Random springs in a harmonic diamond chain: the zero-point energy

Atoms of mass 1 (A) and 3 (B) on the infinite diamond chain (each hub A is linked to the next through two B sites, which share a rung) have one displacement x each. An A site (1/3 of all) has 4 side bonds, and a B site has 2 side bonds and 1 rung bond. A bond costs ½K(x_i − x_j)², with K = 2 (side) and 1 (rung), and each site has a tether 4x². Independently, with probability 1/2, each bond has its stiffness multiplied by 4.
Bound the quantum ground-state energy per atom, e, with ħ = 1.

Bounds and ranges, including those in percent, are rounded outwards (lower ends down, upper ends up). Gaps and other percentages come from the printed bounds.

Let ξ = 1 or 4 be the factor on a bond's stiffness, so that ξ_k = ⟨ξᵏ⟩ = 5/2, 17/2, 65/2, 257/2. With D the force-constant matrix in mass-weighted coordinates, e = ½ tr √D per atom. This is 1.350400 to 1.350401 if every ξ = 1, and 2.019354 to 2.019355 if every ξ = 4. It is jointly concave in the ξ's and, as a trace norm, jointly convex in their square roots. By Jensen's inequality, the uniform crystal with ξ = 5/2 gives e ≤ 1.7209, and that with ξ = 9/4 = ⟨√ξ⟩² gives e ≥ 1.6654. Raising one ξ lowers D^(−1/2), and with it the slope of e in any other, so e is also concave in the probability. Two pure domains thus give e ≥ 1/2 × 1.350400 + 1/2 × 2.019354 ≥ 1.6848.

At most μ₀ = 1 mode per atom can have ω > 0. The moments μ_k = tr Dᵏ per atom are sums over closed walks on the springs. Staying on one has the weight K(1/m_i + 1/m_j), and stepping to another at the same atom ±K/m (a tether is a spring with one end fixed). Using one bond j times brings a factor ξ_j:
μ₁ = 40/9 + (34/9)ξ₁ = 125/9
μ₂ = 704/27 + (1312/27)ξ₁ + (260/27)ξ₂ + (464/27)ξ₁² = 9094/27
μ₃ = 14848/81 + (14464/27)ξ₁ + (5152/27)ξ₂ + (10624/27)ξ₁² + (2056/81)ξ₃ + (3664/27)ξ₁ξ₂ + (1696/27)ξ₁³ = 833804/81
μ₄ = 339968/243 + (1347584/243)ξ₁ + (221696/81)ξ₂ + (501760/81)ξ₁² + (164096/243)ξ₃ + (323072/81)ξ₁ξ₂ + (163840/81)ξ₁³ + (16400/243)ξ₄ + (116864/243)ξ₁ξ₃ + (73504/243)ξ₂² + (236384/243)ξ₁²ξ₂ + (9728/81)ξ₁⁴ = 82990300/243

Now 2e sums ω over the modes, and μ_k sums ω²ᵏ. By Hölder's inequality, e ≤ ½√(μ₀μ₁) ≤ 1.8634 and e ≥ ½√(μ₁³/μ₂) ≥ 1.4101. Polynomials that are nonnegative for ω ≥ 0 and have no odd power beyond ω, summed over the modes, do better:
(ω − 3)²(ω − 6)²(ω² + 18ω + 99) = ω⁶ − 108ω⁴ + 6075ω² − 26244ω + 32076 ≥ 0, so 52488e ≤ 32076μ₀ + 6075μ₁ − 108μ₂ + μ₃, or e ≤ 1.7218.
ω(ω − 3)²(ω − 6)²(11ω³ + 198ω² + 1251ω + 2916) = 11ω⁸ − 1026ω⁶ + 33291ω⁴ − 539460ω² + 944784ω ≥ 0, so 1889568e ≥ 539460μ₁ − 33291μ₂ + 1026μ₃ − 11μ₄, or e ≥ 1.6323.

Such polynomials with n double roots need the moments up to μ_2n, and the best roots are Gauss nodes. The moments are exact, from an expansion in the fluctuations of ξ with the listed number of terms.
n | μ_2n/μ_(2n−1) | terms | e ≥ | e ≤ | gap/upper bound | seconds from n − 1 to n
2 | 33.2 | 132 | 1.634 | 1.715 | 4.7% | 0.003
3 | 35.5 | 617 | 1.6874 | 1.7063 | 1.1% | 0.004
4 | 37.1 | 2552 | 1.6972 | 1.7044 | 0.42% | 0.01
5 | 38.3 | 9762 | 1.70202 | 1.70379 | 0.10% | 0.04
6 | 39.3 | 35998 | 1.70328 | 1.70371 | 0.025% | 0.2
8 | 40.7 | 458639 | 1.703624 | 1.703676 | 0.0031% | 3
9 | 41.1 | 1599768 | 1.703664 | 1.703675 | 0.00065% | 13
In all, 1.703664 ≤ e ≤ 1.703675.

The random mixture lies 1.114% to 1.116% above two pure domains. At other probabilities, with n = 8:
probability | μ₁ | μ₂ | e ≥ | e ≤ | excess over domains
0.1 | 421/45 | 96094/675 | 1.424215 | 1.424226 | 0.488% to 0.490%
0.25 | 199/18 | 5656/27 | 1.531938 | 1.531960 | 0.942% to 0.944%
0.75 | 301/18 | 13054/27 | 1.865928 | 1.865957 | 0.745% to 0.748%
0.9 | 829/45 | 580.76 | 1.958999 | 1.959022 | 0.334% to 0.337%